Borromean windows of AAABC and its parts, in Gaussian wells

Particles move in the three-dimensional continuum at zero total momentum, with H = Σkᵢpᵢ² + gΣxᵢⱼ v(rᵢⱼ), p = −i∇ and v(r) = −exp(−r²). Here k = ħ²/2m is 1/2 for A, 1 for B and 1 for C, and x is 0 for AA, 1 for AB, 1 for AC and 1.1 for BC. Like particles are bosons. For AAB, AAC, ABC, AAAB, AAAC, AABC and AAABC, numbered as written, bound the critical g above which H has negative spectrum. Which can be bound while none of their parts is?

Bounds are rounded outwards (lower ones down, upper ones up), which can only narrow a proved window. The table's ratios come from the printed bounds, and are also rounded outwards.

Counting nodes at zero energy shows that p² + gv first binds at g₀ ∈ [2.684, 2.6841]. So a pair binds at g₀(kᵢ + kⱼ)/x, which is in [4.026, 4.027] for AB, [4.026, 4.027] for AC and [4.880, 4.881] for BC.
If the kinetic energy T is at least Σaᵢⱼpᵢⱼ², with each pᵢⱼ conjugate to rᵢⱼ, then H ≥ 0 for g ≤ g₀ min(a/x). The naive shares (kᵢ + kⱼ)/(number of bodies − 1) drop each pair's overall motion, and Hall and Post's (kᵢ + kⱼ)(mᵢ + mⱼ)/Σm do not. Better still, take a simplex with squared edges Dᵢⱼ, put (Dⱼₗ − Dᵢₗ)/2Dᵢⱼ of each spectator's pₗ into pᵢⱼ, match T whenever pᵢ = −pⱼ and the rest vanish, and tune D until a is nearly proportional to x. Shares and their equations are exact rationals, used unrounded, and decimals of a/x are rounded down. In the other direction, a trial state has negative energy above g = ⟨T⟩/⟨−Σxv⟩.

AAB. For AB, the naive a/x = 3/4 gives 2.013, and Hall and Post's 9/10 gives 2.415. Edges D₁₂ = 21 and D₁₃ = 17 give p₁₂ = (p₁ − p₂)/2 and p₁₃ = (p₁ − p₃)/2 − (2/17)p₂. Matching needs
a₁₂ + 0.7630 a₁₃ ≈ 1
(1/4) a₁₂ + 1.1462 a₁₃ ≈ 1.5
so T ≈ 0.001811 p₁₂² + 1.308 (p₁₃² + p₂₃²). Now a/x ≥ 1.308, and nothing binds up to 3.510. A Gaussian with ⟨r²⟩ ≈ (3.71, 3.00) has ⟨T⟩ ≤ 1.964 and ⟨Σxv⟩ ≤ −0.3849, so its energy is negative from g = 5.103.

AAC. For AC, the naive a/x = 3/4 gives 2.013, and Hall and Post's 9/10 gives 2.415. Edges D₁₂ = 21 and D₁₃ = 17 give p₁₂ = (p₁ − p₂)/2 and p₁₃ = (p₁ − p₃)/2 − (2/17)p₂. Matching needs
a₁₂ + 0.7630 a₁₃ ≈ 1
(1/4) a₁₂ + 1.1462 a₁₃ ≈ 1.5
so T ≈ 0.001811 p₁₂² + 1.308 (p₁₃² + p₂₃²). Now a/x ≥ 1.308, and nothing binds up to 3.510. A Gaussian with ⟨r²⟩ ≈ (3.71, 3.00) has ⟨T⟩ ≤ 1.964 and ⟨Σxv⟩ ≤ −0.3849, so its energy is negative from g = 5.103.

ABC. For AB, AC and BC, the naive a/x = (3/4, 3/4, 10/11) gives 2.013, and Hall and Post's (9/8, 9/8, 10/11) gives 2.440. Edges D₁₂ = 24, D₁₃ = 24 and D₂₃ = 30 give p₁₂ = (p₁ − p₂)/2 + (1/8)p₃, p₁₃ = (p₁ − p₃)/2 + (1/8)p₂ and p₂₃ = (p₂ − p₃)/2. Matching needs
a₁₂ + (9/64) a₁₃ + (1/4) a₂₃ = 3/2
(9/64) a₁₂ + a₁₃ + (1/4) a₂₃ = 3/2
(25/64) a₁₂ + (25/64) a₁₃ + a₂₃ = 2
so T = (128/121) p₁₂² + (128/121) p₁₃² + (142/121) p₂₃². Now a/x ≥ (1.057, 1.057, 1.066), and nothing binds up to 2.836. A Gaussian with ⟨r²⟩ ≈ (2.82, 2.82, 3.46) has ⟨T⟩ ≤ 2.452 and ⟨Σxv⟩ ≤ −0.5920, so its energy is negative from g = 4.142.

AAAB. For AB, the naive a/x = 1/2 gives 1.342, and Hall and Post's 9/14 gives 1.725. Edges D₁₂ = 40 and D₁₄ = 31 give p₁₂ = (p₁ − p₂)/2 and p₁₄ = (p₁ − p₄)/2 − (9/62)(p₂ + p₃). Matching needs
(3/2) a₁₂ + 0.8325 a₁₄ ≈ 1
(1/2) a₁₂ + 1.2518 a₁₄ ≈ 1.5
so T ≈ 0.002136 (p₁₂² + p₁₃² + p₂₃²) + 1.197 (p₁₄² + p₂₄² + p₃₄²). Now a/x ≥ 1.197, and nothing binds up to 3.212. A Gaussian with ⟨r²⟩ ≈ (3.87, 3.00) has ⟨T⟩ ≤ 2.698 and ⟨Σxv⟩ ≤ −0.5773, so its energy is negative from g = 4.674.

AAAC. For AC, the naive a/x = 1/2 gives 1.342, and Hall and Post's 9/14 gives 1.725. Edges D₁₂ = 40 and D₁₄ = 31 give p₁₂ = (p₁ − p₂)/2 and p₁₄ = (p₁ − p₄)/2 − (9/62)(p₂ + p₃). Matching needs
(3/2) a₁₂ + 0.8325 a₁₄ ≈ 1
(1/2) a₁₂ + 1.2518 a₁₄ ≈ 1.5
so T ≈ 0.002136 (p₁₂² + p₁₃² + p₂₃²) + 1.197 (p₁₄² + p₂₄² + p₃₄²). Now a/x ≥ 1.197, and nothing binds up to 3.212. A Gaussian with ⟨r²⟩ ≈ (3.87, 3.00) has ⟨T⟩ ≤ 2.698 and ⟨Σxv⟩ ≤ −0.5773, so its energy is negative from g = 4.674.

AABC. For AB, AC and BC, the naive a/x = (1/2, 1/2, 20/33) gives 1.342, and Hall and Post's (3/4, 3/4, 20/33) gives 1.626. Edges D₁₂ = 49, D₁₃ = 46, D₁₄ = 46 and D₃₄ = 50 give p₁₂ = (p₁ − p₂)/2, p₁₃ = (p₁ − p₃)/2 − (3/92)p₂ + (1/23)p₄, p₁₄ = (p₁ − p₄)/2 − (3/92)p₂ + (1/23)p₃ and p₃₄ = (p₃ − p₄)/2. Matching needs
a₁₂ + 0.5673 a₁₃ + 0.5673 a₁₄ ≈ 1
(1/4) a₁₂ + 1.2185 a₁₃ + 0.2142 a₁₄ + (1/4) a₃₄ ≈ 1.5
(1/4) a₁₂ + 0.2142 a₁₃ + 1.2185 a₁₄ + (1/4) a₃₄ ≈ 1.5
0.5907 a₁₃ + 0.5907 a₁₄ + a₃₄ ≈ 2
so T ≈ 0.003045 p₁₂² + 0.8786 (p₁₃² + p₂₃²) + 0.8786 (p₁₄² + p₂₄²) + 0.9619 p₃₄². Now a/x ≥ (0.8786, 0.8786, 0.8744), and nothing binds up to 2.346. A Gaussian with ⟨r²⟩ ≈ (3.16, 2.96, 2.96, 3.18) has ⟨T⟩ ≤ 3.358 and ⟨Σxv⟩ ≤ −0.9807, so its energy is negative from g = 3.425.

AAABC. For AB, AC and BC, the naive a/x = (3/8, 3/8, 5/11) gives 1.006, and Hall and Post's (9/16, 9/16, 5/11) gives 1.220. Edges D₁₂ = 70, D₁₄ = 62, D₁₅ = 62 and D₄₅ = 61 give p₁₂ = (p₁ − p₂)/2, p₁₄ = (p₁ − p₄)/2 − (2/31)(p₂ + p₃) − (1/124)p₅, p₁₅ = (p₁ − p₅)/2 − (2/31)(p₂ + p₃) − (1/124)p₄ and p₄₅ = (p₄ − p₅)/2. Matching needs
(3/2) a₁₂ + 0.6374 a₁₄ + 0.6374 a₁₅ ≈ 1
(1/2) a₁₂ + 1.3793 a₁₄ + 0.2645 a₁₅ + (1/4) a₄₅ ≈ 1.5
(1/2) a₁₂ + 0.2645 a₁₄ + 1.3793 a₁₅ + (1/4) a₄₅ ≈ 1.5
0.7260 a₁₄ + 0.7260 a₁₅ + a₄₅ ≈ 2
so T ≈ 0.004737 (p₁₂² + p₁₃² + p₂₃²) + 0.7789 (p₁₄² + p₂₄² + p₃₄²) + 0.7789 (p₁₅² + p₂₅² + p₃₅²) + 0.8690 p₄₅². Now a/x ≥ (0.7789, 0.7789, 0.7900), and nothing binds up to 2.090. A Gaussian with ⟨r²⟩ ≈ (3.40, 3.01, 3.01, 2.97) has ⟨T⟩ ≤ 4.167 and ⟨Σxv⟩ ≤ −1.366, so its energy is negative from g = 3.051.

Sums of correlated Gaussians (their number and time in brackets) give upper bounds. The last column is the critical g relative to the g at which one of the cluster's pairs first binds, so it is at most 1.
cluster | critical g ≥ | ≤, small basis | ≤, large basis | ratio
AAB | 3.510 | 3.916 (8, 0.09 s) | 3.896 (32, 0.7 s) | [0.871, 0.968]
AAC | 3.510 | 3.916 (8, 0.08 s) | 3.896 (32, 0.7 s) | [0.871, 0.968]
ABC | 2.836 | 3.428 (8, 0.09 s) | 3.386 (32, 0.4 s) | [0.704, 0.842]
AAAB | 3.212 | 3.761 (6, 0.2 s) | 3.728 (28, 2.7 s) | [0.797, 0.926]
AAAC | 3.212 | 3.761 (6, 0.2 s) | 3.728 (28, 2.7 s) | [0.797, 0.926]
AABC | 2.346 | 2.953 (10, 0.2 s) | 2.937 (48, 3.2 s) | [0.582, 0.730]
AAABC | 2.090 | 2.696 (6, 0.3 s) | 2.672 (28, 4.9 s) | [0.518, 0.664]
AAB is bound with no bound part for 3.896 < g ≤ 4.026. AAC is bound with no bound part for 3.896 < g ≤ 4.026. ABC is bound with no bound part for 3.386 < g ≤ 4.026. AAAB has negative spectrum before any pair does, but AAB is only excluded up to 3.510, so which of them binds first is undecided. AAAC has negative spectrum before any pair does, but AAC is only excluded up to 3.510, so which of them binds first is undecided. AABC has negative spectrum before any pair does, but ABC is only excluded up to 2.836, so which of them binds first is undecided. AAABC has negative spectrum before any pair does, but AABC is only excluded up to 2.346, so which of them binds first is undecided.